Consistent marginals for a spin-(1, ½, ½, 1, ½) Heisenberg strip with five sites, two pentagons and one hexagon per cell

Each cell n ∈ ℤ has spins aₙ, bₙ, cₙ, dₙ and fₙ of lengths 1, ½, ½, 1 and ½ (ħ = 1), and

H = Σₙ [aₙ·bₙ + aₙ·cₙ + bₙ·fₙ + cₙ·dₙ + cₙ·aₙ₊₁ + dₙ·fₙ + fₙ·cₙ₊₁].

Bound the ground-state energy per cell, e, by requiring a cluster's density matrix to look translation invariant.

Gaps and percentages come from the printed, rounded numbers.

On the consecutive sites f₁, a₂, b₂, c₂, d₂, f₂, a₃ (written f₁…a₃), sharing each term equally among its copies gives

K = a₂·b₂ + a₂·c₂ + b₂·f₂ + c₂·d₂ + c₂·a₃ + d₂·f₂ + f₁·c₂,

whose translates add up to H. The lowest sectors of K begin at −3.565 for total spin 1 (30 multiplets), −4.037 for 2 (29) and −3.220 for 3 (17). So e ≥ −4.037 (bounds are verified and rounded outwards). Averaged over translations, the true state has the same reduced density matrix (marginal) on f₁a₂ and f₂a₃, and minimizing ⟨K⟩ under that condition raises the bound to −3.871. To see what matters, each row below requires one more operator to have the same mean on all its copies in the cluster. Each was picked for its gain and simplicity, from up to 13 tried at that step.

operator | copies' means in the previous optimal density matrix | e ≥ | part of the full gain so far
fₙ·aₙ₊₁ | 0.36, −0.24 | −3.871 | 100%

The multipliers of these conditions add terms that cancel between translates. Rounded, they give the certificate

K′ = a₂·b₂ + a₂·c₂ + b₂·f₂ + c₂·d₂ + c₂·a₃ + d₂·f₂ + f₁·c₂ + 0.4 f₁·a₂ − 0.4 f₂·a₃.

The lowest sectors of K′ begin at −3.444 for total spin 0, −3.862 for 1 and −3.872 for 2. So e ≥ −3.872. The last row's −3.871 uses the multipliers before rounding, in a separate certificate.

Matrix-product states of bond dimension χ give e ≤ −3.374 (χ = 2), −3.625 (χ = 4), −3.674 (χ = 8), −3.690 (χ = 16) and −3.692 (χ = 32). The best product state found has −2.472, so the correlation energy is about 1.220. The table's three lower bounds impose no condition, equal means for the terms of H, and equal marginals. The gap from the third to −3.692 is given relative to the correlation energy.

best cluster tried of each length | states | no condition | terms of H | marginals | gap | time
f₁…a₃ | 432 | −4.037 | −4.037 | −3.871 | 15% | 0.3 s
d₁…a₃ | 1296 | −3.986 | −3.985 | −3.787 | 7.8% | 0.6 s
d₁…b₃ | 2592 | −3.958 | −3.955 | −3.770 | 6.4% | 1 s
f₁…d₃ | 5184 | −4.046 | −3.816 | −3.747 | 4.5% | 4 s

Hence −3.747 ≤ e ≤ −3.692. The lower bound comes from the marginals on f₁…d₃, by a separate certificate that is not printed. On f₁…d₃, operators outside H close 56% of the gap left at −3.816.

uncertified mean | optimum on 7 spins | on 10 | trial state
aₙ·bₙ | −0.945 | −0.927 | −0.931
aₙ·cₙ | −0.461 | −0.498 | −0.469
bₙ·fₙ | −0.134 | −0.137 | −0.098
cₙ·dₙ | −0.505 | −0.542 | −0.608
cₙ·aₙ₊₁ | −0.653 | −0.614 | −0.558
dₙ·fₙ | −0.935 | −0.907 | −0.931
fₙ·cₙ₊₁ | −0.238 | −0.121 | −0.097
fₙ·aₙ₊₁ | −0.001 | −0.024 | −0.047